Slowest relaxation of a stirred mixture of 4 species

N particles react by
2A ⇌ 2B, k = 1 forward, 4 back
A + C ⇌ A + D, k = 1 forward, 3 back
A + D ⇌ B + D, k = 1 forward, 2 back
B + C ⇌ B + D, k = 1 forward, 3 back
2C ⇌ C + D, k = 1 forward, 3 back
C + D ⇌ 2D, k = 1 forward, 3 back
at rates k·nn′/N, or k·n(n − 1)/N for like reactants. Bound the master equation's least nonzero decay rate Δ, over all compositions, as N → ∞.

All bounds are rounded outwards (lower ones down, upper ones up). The percentage width comes from the printed bounds.

Write dp/dt = −Hp/N. Detailed balance holds at A:B:C:D = 2:1:3:1, so H is similar to a sum of positive terms hᵢⱼ, one for each pair of particles. It conserves n(C) + n(D). Two particles: H = [[2,−8], [−2,8]] on AA,BB; H = [[1,−3,0,0], [−1,4,0,−2], [0,0,1,−3], [0,−1,−1,5]] on AC,AD,BC,BD; H = [[2,−3,0], [−2,4,−6], [0,−1,6]] on CC,CD,DD; and H = 0 on any other pair. So a pair term has norm 10.

Upper bounds. The fractions obey a′ = −2a² − ad + 8b² + 2bd, b′ = 2a² + ad − 8b² − 2bd, c′ = −ac + 3ad − bc + 3bd − c² + 2cd + 3d², d′ = ac − 3ad + bc − 3bd + c² − 2cd − 3d². Near an equilibrium, linear observables are eigenfunctions up to an error of order 1/√N, so each nonzero eigenvalue x of the linearized dynamics is at least Δ. Among the species present, its matrix is minus the Jacobian. For absent species it is instead minus the rate matrix of one such particle in that background, which counts as lost when a reaction leaves two of them. A search for equilibria with low x gave these examples. By composition A:B:C:D,
2:1:0:0 has [[8,−16,0,0], [−8,16,0,0], [0,0,3,−9], [0,0,−3,9]]/3, x²(x − 4)(x − 8) = 0, so Δ ≤ 4.
0:0:3:1 has [[1,−2,0,0], [−1,2,0,0], [0,0,4,−12], [0,0,−4,12]]/4, x²(4x − 3)(x − 4) = 0, so Δ ≤ 3/4.
2:1:18:6 has [[14,−28,0,0], [−14,28,0,0], [0,0,27,−81], [0,0,−27,81]]/27, x²(9x − 14)(x − 4) = 0, so Δ ≤ 14/9.
2:1:3:1 has [[9,−18,0,0], [−9,18,0,0], [0,0,7,−21], [0,0,−7,21]]/7, x²(7x − 27)(x − 4) = 0, so Δ ≤ 27/7.
2:1:6:2 has [[10,−20,0,0], [−10,20,0,0], [0,0,11,−33], [0,0,−11,33]]/11, x²(11x − 30)(x − 4) = 0, so Δ ≤ 30/11.

Lower bounds. H² sums products of pair terms that coincide (≥ 0), share one particle (T) or are disjoint (R ≥ 0). If T + tR ≥ κH for n particles and some fixed t, averaging over the n-subsets of N particles gives T + tR(n − 3)/(N − 3) ≥ κH(N − 2)/(n − 2). For large N the left side is at most H², so Δ ≥ κ/(n − 2). For n = 3, κ is the least generalized eigenvalue away from the zero mode. On the classes of connected states on which H acts:
AAA,ABB: H = [[6,−8], [−6,8]], T = [[24,−32], [−24,32]], κ = 4
AAB,BBB: H = [[2,−24], [−2,24]], T = [[32,−384], [−32,384]], κ = 16
AAC,AAD,ABC,ABD,BBC,BBD: H = [[4,−6,0,0,−8,0], [−2,10,0,−2,0,−8], [0,0,2,−6,0,0], [0,−2,−2,9,0,−4], [−2,0,0,0,10,−6], [0,−2,0,−1,−2,18]], T = [[16,−54,0,6,−32,96], [−18,70,2,−12,32,−136], [0,6,8,−33,0,12], [2,−12,−11,50,4,−56], [−8,24,0,3,40,−132], [8,−34,1,−14,−44,216]], (κ − 4)(22κ⁴ − 456κ³ + 2359κ² − 2388κ − 77) = 0, κ = −0.03127
ACC,ACD,ADD,BCC,BCD,BDD: H = [[4,−6,0,0,0,0], [−4,9,−12,0,−2,0], [0,−2,14,0,0,−4], [0,0,0,4,−6,0], [0,−1,0,−4,10,−12], [0,0,−2,0,−2,16]], T = [[22,−45,54,0,6,0], [−30,78,−186,4,−20,60], [6,−31,144,0,10,−84], [0,3,0,22,−48,54], [2,−10,30,−32,88,−216], [0,5,−42,6,−36,186]], (κ − 4)(κ − 10)(22κ³ − 419κ² + 1552κ + 573) = 0, κ = −0.3378
CCC,CCD,CDD,DDD: H = [[6,−6,0,0], [−6,10,−12,0], [0,−4,14,−18], [0,0,−2,18]], T = [[42,−60,54,0], [−60,118,−192,162], [18,−64,182,−396], [0,6,−44,234]], (κ − 4)(κ − 10)(κ − 16) = 0, κ = 4
That proves nothing.
For n = 4, t = 1, κ is the least generalized eigenvalue away from the zero mode. On the classes of connected states on which H acts:
AAAA,AABB,BBBB: H = [[12,−8,0], [−12,10,−48], [0,−2,48]], T + R = [[120,−96,384], [−144,192,−2304], [24,−96,1920]], κ² − 50κ + 384 = 0, κ = 25 − √241
AAAB,ABBB: H = [[6,−24], [−6,24]], T + R = [[120,−480], [−120,480]], κ = 20
the 8 states connected to AAAC: κ = 0.5718
the 9 states connected to AACC: κ = 0.3585
the 8 states connected to ACCC: (κ − 8)(3κ − 56)(3κ − 88)(459κ⁴ − 31986κ³ + 670452κ² − 4063880κ − 147168) = 0, κ = −0.03600
CCCC,CCCD,CCDD,CDDD,DDDD: H = [[12,−9,0,0,0], [−12,18,−18,0,0], [0,−9,24,−27,0], [0,0,−6,30,−36], [0,0,0,−3,36]], T + R = [[192,−216,144,0,0], [−288,480,−624,432,0], [96,−312,736,−1224,864], [0,48,−272,960,−2016], [0,0,16,−168,1152]], (κ − 8)(3κ − 56)(3κ − 88)(κ − 40) = 0, κ = 8
That proves nothing.

Lower bounds on Δ as n grows. Knabe's version uses only the n-particle gap ε and the pair term's norm, and the other columns are κ/(n − 2):
n | largest matrix | gap ε of H ≥ | Knabe (ε − 10)/(n − 2) | t = 0 | t = 1 | t = 100 | seconds
3 | 6 | 0.8533 | none | fails (≈ −0.34) | fails (≈ −0.34) | fails (≈ −0.34) | 0.03
4 | 9 | 1.273 | none | fails (≈ −0.070) | fails (≈ −0.018) | 0.409 | 0.04
5 | 12 | 1.7 | none | 0.0839 | 0.155 | 0.423 | 0.06
7 | 20 | 2.556 | none | 0.212 | 0.339 | 0.425 | 0.09
10 | 36 | 3.838 | none | 0.324 | 0.399 | 0.426 | 0.1
15 | 72 | 5.976 | none | 0.397 | 0.410 | 0.426 | 0.3
25 | 182 | 10.25 | 1/92 | 0.409 | 0.418 | 0.427 | 2

So 0.427 ≤ Δ ≤ 3/4, a width of 43% of the upper bound. A worst state (uncertified) at n = 25, t = 100 has mean composition 64:32:4:<1%, against 0:0:75:25% for the best equilibrium above.